Adsorbed layer on the rectangular lattice, with V₁, V₂, W₁ and W₂

The infinite rectangular lattice consists of the integer points (x, y), with metric R² = x² + 2y². Each site has an occupation n = 0 or 1, and H = Σ V nᵢnⱼ + Σ W nᵢnⱼnₖ, counting each pair once, with couplings labelled by symmetry class. The particles model adatoms on the hollow sites of an fcc(110) face, ignoring any lower symmetry of the substrate. W₁ acts on every image of the right triangle (0,0), (1,0), (0,1) (4 per site). W₂ acts on every image of the straight row (0,0), (1,0), (2,0) (1 per site).

class | R² | example | pairs per site
1 | 1 | (0,0) to (1,0) | 1
2 | 2 | (0,0) to (0,1) | 1

Bound the least energy per site E₀ at each coverage θ from 0 to 1, for (V₁, V₂, W₁, W₂) = (6, −3, −1, −1), (20, −13, 1, 3), (3, −2, −1, 1), (4, 2, 1, 1), (8, 6, 2, −1), (8, 6, −1, 1), (5, −1, 1, −1), (−5, 2, 1, 1) and (−12, 5, 2, 2).

With spatial averages θ = ⟨n⟩, P = ⟨nᵢnⱼ⟩ and T = ⟨nᵢnⱼnₖ⟩, the energy per site is E = V₁P₁ + V₂P₂ + 4W₁T₁ + W₂T₂. An inequality that holds in every state of a small cluster can be averaged over all the cluster's symmetry images. That makes it a linear constraint on these moments in any configuration, periodic or not. Below, a, b, c, … are the values on a cluster's sites, in order, and brackets give the classes of their pairs. Coexisting domains of two structures attain the chord between their points (θ, E). Kanamori's method proves a chord to be E₀ by writing E minus the chord as a sum of nonnegative terms.

For (6, −3, −1, −1), E = 6P₁ − 3P₂ − 4T₁ − T₂. A search of periodic cells suggests these structures, with moments (θ, P₁, P₂, T₁, T₂):
I: the empty lattice; (0, 0, 0, 0, 0); E = 0
II: particles only where x ≡ 0 mod 2 (2-site cell); (1/2, 0, 1/2, 0, 0); E = −3/2
III: the full lattice; (1, 1, 1, 1, 1); E = −2

On the pair a (0,0), b (0,1) [in class 2], L₁ = ⟨b(1−a)⟩ = θ − P₂ ≥ 0.
On the right triangle a (0,0), b (1,0), c (0,1) [ab in class 1; abc in T₁], L₂ = ⟨ab(1−c)⟩ = P₁ − T₁ ≥ 0.
On (0,0), (1,0), (2,0) [ab, bc in class 1; abc in T₂], ⟨ab(1−c) + bc(1−a)⟩ = 2P₁ − 2T₂, so L₃ = P₁ − T₂ ≥ 0.
Chord I–II is exact, as E + 3θ = 3L₁ + 4L₂ + L₃ + P₁ ≥ 0.
On (0,0), (1,0) [in class 1], L₄ = ⟨(1−a)(1−b)⟩ = 1 − 2θ + P₁ ≥ 0.
Chord II–III is exact, as E − (−θ − 1) = 3L₁ + 4L₂ + L₃ + L₄ ≥ 0.

So at chemical potential μ the ground state has θ = 1/2 for −3 < μ < −1. A linear program at fixed θ also bounds E₀, starting from the range that the one-site moment leaves each term alone (Fréchet's inequalities). The table gives its bound at the θ of II as larger clusters are admitted, and the gap there, relative to the 13/8 by which II beats a random arrangement with the same θ, which has E = 1/8.

θ | 1/2 | gap
each term alone (Fréchet) | −4 | 154%
plus L on ≤ 3 sites | −3/2 | 0

For (20, −13, 1, 3), E = 20P₁ − 13P₂ + 4T₁ + 3T₂. The candidates are:
I: θ = 0, E = 0
II: θ = 1/2, E = −13/2
IV: vacancies only where x ≡ 0 mod 3 (3-site cell); (2/3, 1/3, 2/3, 1/3, 0); E = −2/3
III: θ = 1, E = 14

Chord I–II is exact, as E + 13θ = 13L₁ + 20P₁ + 4T₁ + 3T₂ ≥ 0.
On (0,0), (1,0), (0,1) [ab in class 1; ac in 2; abc in T₁], L₅ = ⟨a(1−b)(1−c)⟩ = θ − P₁ − P₂ + T₁ ≥ 0.
Chord II–IV is exact, as E − (35θ − 24) = 9L₁ + 24L₄ + 4L₅ + 3T₂ ≥ 0.
On the sites of L₃, L₆ = ⟨b(1−a)(1−c)⟩ = θ − 2P₁ + T₂ ≥ 0.
Chord IV–III is exact, as E − (44θ − 30) = 9L₁ + 30L₄ + 4L₅ + 3L₆ ≥ 0.
So θ = 1/2 for −13 < μ < 35 and θ = 2/3 for 35 < μ < 44.

For (3, −2, −1, 1), E = 3P₁ − 2P₂ − 4T₁ + T₂. The candidates are:
I: θ = 0, E = 0
IV: θ = 2/3, E = −5/3
III: θ = 1, E = −2

Chord I–IV is exact, as E + (5/2)θ = 2L₁ + 4L₂ + (1/2)L₆ + (1/2)T₂ ≥ 0.
Chord IV–III is exact, as E − (−θ − 1) = 2L₁ + 4L₂ + L₄ + L₆ ≥ 0.
So θ = 2/3 for −5/2 < μ < −1. At θ = 2/3 the linear program's bound, with Fréchet's inequalities always kept, drops from −5/3 to −3 without L₂ and −2 without L₆. No other single L matters there.

For (4, 2, 1, 1), E = 4P₁ + 2P₂ + 4T₁ + T₂. The candidates are:
I: θ = 0, E = 0
V: particles only where x + y ≡ 0 mod 2 (2-site cell); (1/2, 0, 0, 0, 0); E = 0
VI: vacancies only where x − y ≡ 0 mod 3 (3-site cell); (2/3, 1/3, 1/3, 1/6, 0); E = 8/3
VII: vacancies only where x + 2y ≡ 0 mod 4 (4-site cell); (3/4, 1/2, 1/2, 1/4, 1/4); E = 17/4
III: θ = 1, E = 11

Chord I–V is exact, as E = 4P₁ + 2P₂ + 4T₁ + T₂ ≥ 0.
On the sites of L₁, L₇ = ⟨(1−a)(1−b)⟩ = 1 − 2θ + P₂ ≥ 0.
On the rectangle a (0,0), b (1,0), c (0,1), d (1,1), add these lines, whose means follow the arrows:
  −(a + b + c + d) → −4θ
  abc + abd + acd + bcd → 4T₁
Over 2⁴ states the least sum is −2, so L₈ = 1 − 2θ + 2T₁ ≥ 0.
Chord V–VI is exact, as E − (16θ − 8) = 4L₄ + 2L₇ + 2L₈ + T₂ ≥ 0.
Chord VI–VII is exact, as E − (19θ − 10) = 6L₄ + L₆ + 2L₇ + 2L₈ ≥ 0.
Chord VII–III is exact, as E − (27θ − 16) = 10L₄ + 4L₅ + L₆ + 6L₇ ≥ 0.
So θ = 1/2 for 0 < μ < 16, θ = 2/3 for 16 < μ < 19 and θ = 3/4 for 19 < μ < 27.

For (8, 6, 2, −1), E = 8P₁ + 6P₂ + 8T₁ − T₂. The candidates are:
I: θ = 0, E = 0
V: θ = 1/2, E = 0
VIII: vacancies only where 2x + y ≡ 0 mod 4 (4-site cell); (3/4, 1/2, 1/2, 1/4, 1/2); E = 17/2
III: θ = 1, E = 21

Chord I–V is exact, as E = L₃ + 7P₁ + 6P₂ + 8T₁ ≥ 0.
Chord V–VIII is exact, as E − (34θ − 17) = L₃ + 7L₄ + 6L₇ + 4L₈ ≥ 0.
Chord VIII–III is exact, as E − (50θ − 29) = L₃ + 15L₄ + 8L₅ + 14L₇ ≥ 0.
So θ = 1/2 for 0 < μ < 34 and θ = 3/4 for 34 < μ < 50. At θ = 1/2 the linear program's bound drops from 0 to −1/2 without L₃. No other single L matters there.

For (8, 6, −1, 1), E = 8P₁ + 6P₂ − 4T₁ + T₂. The candidates are:
I: θ = 0, E = 0
V: θ = 1/2, E = 0
III: θ = 1, E = 11

Chord I–V is exact, as E = 4L₂ + 4P₁ + 6P₂ + T₂ ≥ 0.
On a (−1,0), b (0,0), c (1,0), d (0,1) [bd in class 2; abc in T₂; abd, bcd in T₁], L₉ = ⟨abc(1−d) + bd(1−a)(1−c)⟩ = P₂ − 2T₁ + T₂ ≥ 0.
Chord V–III is exact, as E − (22θ − 11) = L₃ + 7L₄ + 4L₇ + 2L₉ ≥ 0.
So θ = 1/2 for 0 < μ < 22.

For (5, −1, 1, −1), E = 5P₁ − P₂ + 4T₁ − T₂. The candidates are:
I: θ = 0, E = 0
II: θ = 1/2, E = −1/2
VIII: θ = 3/4, E = 5/2
III: θ = 1, E = 7

Chord I–II is exact, as E + θ = L₁ + L₃ + 4P₁ + 4T₁ ≥ 0.
Chord II–VIII is exact, as E − (12θ − 13/2) = L₃ + 5L₄ + L₅ + (3/2)L₈ ≥ 0.
Chord VIII–III is exact, as E − (18θ − 11) = L₃ + 8L₄ + 4L₅ + 3L₇ ≥ 0.
So θ = 1/2 for −1 < μ < 12 and θ = 3/4 for 12 < μ < 18. At θ = 1/2 the linear program's bound drops from −1/2 to −1 without L₃. No other single L matters there.

For (−5, 2, 1, 1), E = −5P₁ + 2P₂ + 4T₁ + T₂. The candidates are:
I: θ = 0, E = 0
IX: particles only where y ≡ 0 mod 2 (2-site cell); (1/2, 1/2, 0, 0, 1/2); E = −2
VII: θ = 3/4, E = −1/4
III: θ = 1, E = 2

Chord I–IX is exact, as E + 4θ = 3L₃ + 4L₆ + 2P₂ + 4T₁ ≥ 0.
Chord IX–VII is exact, as E − (7θ − 11/2) = 3L₅ + L₆ + 5L₇ + (1/2)L₈ ≥ 0.
Chord VII–III is exact, as E − (9θ − 7) = L₄ + 4L₅ + L₆ + 6L₇ ≥ 0.
So θ = 1/2 for −4 < μ < 7 and θ = 3/4 for 7 < μ < 9. At θ = 1/2 the linear program's bound drops from −2 to −5/2 without L₆. No other single L matters there.

For (−12, 5, 2, 2), E = −12P₁ + 5P₂ + 8T₁ + 2T₂. The candidates are:
I: θ = 0, E = 0
IX: θ = 1/2, E = −5
III: θ = 1, E = 3

Chord I–IX is exact, as E + 10θ = 8L₃ + 10L₆ + 5P₂ + 8T₁ ≥ 0.
Chord IX–III is exact, as E − (16θ − 13) = 8L₅ + 2L₆ + 13L₇ ≥ 0.
So θ = 1/2 for −10 < μ < 16. At θ = 1/2 the linear program's bound drops from −5 to −6 without L₆. No other single L matters there.

The searches whose results were kept took 0.5 s.